Quantum free energy of a Mexican hat at T = 1/3

With ħ and Boltzmann's constant 1, H = (p_x² + p_y²)/2 + V on the whole plane, and V = −2x² − 2y² + (1/4)(x² + y²)². Bound F = −T ln Z, where Z = tr e^(−H/T).

Bounds are rounded outwards (lower ones down, upper ones up), and the gaps between them come from the printed numbers, unless stated otherwise.

Expanded, V = (1/4)x⁴ + (1/2)x²y² + (1/4)y⁴ − 2x² − 2y².

Take a Gaussian state centred at (−1/20, 33/20) with covariances [5/8, 1/40; 1/40, 9/40] in position and [12/23, −1/23; −1/23, 26/23] in momentum. By Wick, ⟨x⁴⟩ ≈ 1.1813, ⟨x²y²⟩ ≈ 1.8426, ⟨y⁴⟩ ≈ 11.2393, ⟨x²⟩ ≈ 0.6275 and ⟨y²⟩ ≈ 2.9475, so ⟨H⟩ ≈ 0.8261 + 0.2953 + 0.9213 + 2.8098 − 1.2550 − 5.8950 ≈ −2.2975. The covariances' product has eigenvalues (n + ½)² = (133 − √273)/460, (133 + √273)/460, and those Bose occupations give the entropy S = Σ[(n + 1)ln(n + 1) − n ln n] ≈ 0.2805. Any state has ⟨H⟩ − TS ≥ F (Gibbs–Bogoliubov), so F ≤ −2.3910.

Oscillator states |n,m⟩ of frequencies 19/8 and 7/8 about (13/8, 0) have ⟨H⟩ ≈ 0.066482n² + 0.24060nm + 0.48980m² + 2.1999n + 0.27081m − 2.3628, whose lowest values are −2.363, −1.602, −0.096, 0.138, 0.905, 2.303. By Peierls's inequality their Boltzmann factors sum to at most Z, so all those with n, m ≤ 17 together give F ≤ −2.3957.

From below, V = (1/10)x² + (1/10)y² − 441/100 + P with P = (1/4)(x² + y² − 21/5)² ≥ 0. Dropping P lowers every level, and leaves a harmonic well with floor −441/100 and ω² = 1/5, 1/5. The floor plus Σ T ln(2 sinh(ω/2T)), about −4.4100000 + 0.1225998 + 0.1225998, gives F ≥ −4.1649.

Golden–Thompson, tr e^(A+B) ≤ tr e^A e^B, puts F above its classical value: Z ≤ (T/2π) ∫e^(−V/T). The first factor is 0.05305, and interval arithmetic puts the integral at most 1.0467×10⁶, so F ≥ −3.6416.

Jensen's inequality for paths about their centroid (Feynman–Hibbs) smears V with variance 1/(12T) = 1/4 into (1/4)x⁴ + (1/2)x²y² + (1/4)y⁴ − (3/2)x² − (3/2)y² − 7/8. The same formula then bounds Z from below, with an integral of at least 75787, so F ≤ −2.7663.

Another split, picked for its gap in a larger basis, is V = (5/4)x² + (5/4)y² − 169/16 + P with P = (1/4)(x² + y² − 13/2)². Now keep P, and let Π project on the harmonic well's states of few quanta. The levels of ΠHΠ bound F from above. Replacing P by the smaller PΠ(ΠPΠ)⁻¹ΠP (Bazley–Fox) bounds it from below, and changes only finitely many harmonic levels, so the rest sum exactly. Gaps are relative to the estimated mean energy above V's minimum, Δ ≈ 1.48.
quanta | states | F ≥ | F ≤ | gap/Δ | time
1 | 3 | −6.257 | −0.691 | 376% | <0.01 s
2 | 6 | −4.962 | −1.822 | 212% | <0.01 s
4 | 15 | −3.248 | −2.742 | 34% | <0.01 s
6 | 28 | −3.010 | −2.978 | 2.2% | <0.01 s
8 | 45 | −3.006 | −2.987 | 1.3% | <0.01 s
12 | 91 | −3.00053 | −2.99984 | 0.047% | 0.02 s
16 | 153 | −3.000395 | −3.000374 | 0.0014% | 0.04 s
22 | 276 | −3.0003912 | −3.0003908 | 2.7×10⁻⁵% | 0.1 s
With 28 states the first levels lie in [−2.72, −2.68], [−2.53, −2.49], [−2.53, −2.49], [−2.05, −2.00], [−2.05, −2.00], [−1.36, −1.21]. With the first split, 45 states would leave an unrounded gap of 27% of Δ. That split's harmonic bound beats the first row's lower bound.

These are the bounds on F over a range of temperatures, with each simple method's parameters chosen anew.
T | harmonic: F ≥ | classical: F ≥ | 276 states | Gaussian: F ≤ | Peierls: F ≤ | Hibbs: F ≤
2/3 | −4.845 | −3.977 | [−3.565, −3.564] | −2.569 | −2.802 | −3.506
1/3 | −4.165 | −3.642 | [−3.001, −3.000] | −2.391 | −2.395 | −2.766
1/6 | −3.941 | −3.648 | [−2.791, −2.790] | −2.367 | −2.369 | −2.147
1/12 | −3.884 | −3.738 | [−2.721, −2.720] | −2.366 | −2.368 | −1.679